How low can the lattice energy of rigid-ion Be₂NF be, over all crystal structures?

Ions are modelled as classical hard spheres with central point charges: Be²⁺ of radius 0.35 Å, N³⁻ of radius 1.45 Å and F⁻ of radius 1.35 Å. Two ions that don't overlap have the energy Z_i Z_j/r, with r in Å, so the unit is e²/(4πε₀ Å), about 14.4 eV. The radii only define a model, which needn't reproduce a real compound. Bound E₀, the infimum of the Ewald energy per formula unit over all periodic arrangements with the composition Be₂NF, at any density and with any cell.

Bounds are rounded outwards (lower ones down, upper ones up), and the separate crystals' energies up. Gaps come from the printed bounds, as does the final percentage saved, which is rounded up.

Onsager spreads each charge over its ion's surface. By Newton's theorem no pair energy changes, and the total with the self-energies Z²/(2R) is a nonnegative field energy. So E₀ ≥ −(8/0.35 + 9/1.45 + 1/1.35)/2 ≈ −(22.8571 + 6.2069 + 0.7407)/2 ≥ −14.91. Shells of like sign may overlap, since that only lowers their repulsion. So the cations' shells can grow by δ if the anions' shrink by δ. The best δ solves 8/(0.35 + δ)² = 9/(1.45 − δ)² + 1/(1.35 − δ)², and δ = 0.49 gives E₀ ≥ −(8/0.84 + 9/0.96 + 1/0.86)/2 ≈ −(9.5238 + 9.375 + 1.1628)/2 ≥ −10.04.

The contact distances are Be–Be 0.7, Be–N 1.8, Be–F 1.7, N–N 2.9, N–F 2.8, F–F 2.7, and the radius ratios are 0.24 and 0.26. Each structure type (or its antitype) below has its free parameters tuned within a range and is shrunk until ions touch. Only the nearest shells are listed.
type | N around Be | F around Be | touching, to 0.5% | volume (Å³) | E, at most
α-NaFeO₂ (c/a = 4.64) | 3 at 1.80, 3 at 3.41 | 3 at 2.30, 1 at 2.91 | Be–N, N–N, N–F | 32.7 | −8.078
chalcopyrite (c/a = 2.1) | 2 at 1.80, 2 at 3.28 | 2 at 1.73, 2 at 3.32 | Be–N, N–N | 33.7 | −7.879
γ-LiFeO₂ (c/a = 2.14) | 1 at 1.81, 2 at 2.00 | 2 at 2.00, 1 at 2.43 | Be–N, N–N, N–F | 33.2 | −7.814
The first is R-3m (hexagonal axes) with a = 2.900 and c/a = 4.644, N at (0, 0, 0), F at (0, 0, 1/2), Be at (0, 0, 0.284). Separate crystals, (1/2) Be₃N₂ (La₂O₃ type, −13.473 each) + (1/2) BeF₂ (ideal cristobalite type, −2.619 each), give −8.046.
The α-NaFeO₂ type lies 1.962 above the better smearing bound. No shells overlap in it, so all of that is field energy.

More generally, replace each pair energy by a smooth h_ij(r) that is no larger beyond contact. If the matrix of Fourier transforms ĥ_ij(k) is positive semidefinite, the sum of h over all pairs and self-pairs is a sum of squares over k, so E₀ ≥ −[2h_BeBe(0) + h_NN(0) + h_FF(0)]/2. A semidefinite program takes h_ij as a Gaussian-smoothed pair energy plus a polynomial in r² times a Gaussian, and interval arithmetic verifies it. Its dual is the relaxed optimum, a set of neighbour shells (uncertified, and counted only above 0.02 neighbours) that no crystal need have. Gaps are relative to the best lattice energy found.
method | N touching Be | F touching Be | h_BeBe(0), h_NN(0), h_FF(0) | lower bound | gap | seconds (per Gaussian width)
ionic radii | – | – | 11.429, 6.207, 0.741 | −14.91 | 85% | –
shifted radii | – | – | 4.762, 9.375, 1.163 | −10.04 | 24% | –
degree 3 | 3.55 | 1.3 | 3.593, 9.186, 1.157 | −8.765 | 8.5% | 0.8
degree 7 | 3.25 | 1.14 | 3.4765, 8.9915, 1.1127 | −8.529 | 5.6% | 1.6
degree 15 | 3.22 | 1.13 | 3.4505, 8.9983, 1.1133 | −8.507 | 5.3% | 4.1
degree 23 | 3.22 | 1.13 | 3.4494, 8.9995, 1.1135 | −8.506 | 5.3% | 6.7
So −8.506 ≤ E₀ ≤ −8.078.

nearest shells | relaxed optimum | α-NaFeO₂ type
Be around Be | 10.5 at 2.60, 5.3 at 3.27 | 3 at 2.14, 6 at 2.90
N around Be | 3.22 at 1.80, 8.01 at 3.33 | 3 at 1.80, 3 at 3.41
F around Be | 1.13 at 1.70, 2.95 at 3.22 | 3 at 2.30, 1 at 2.91
N around N | 11.5 at 2.90, 9.97 at 4.52 | 6 at 2.90, 6 at 4.79
F around N | 4.88 at 2.80, 3 at 4.40 | 6 at 2.80, 6 at 4.03
F around F | 2.76 at 4.29, 3.97 at 4.90 | 6 at 2.90, 6 at 4.79
Without the hard cores between like charges, the bound falls to −8.950, and the optimum has N–N pairs at 2.46 and N–F pairs at 2.34.

So forming Be₂NF from the separate crystals above can save at most 5.8% of their lattice energy.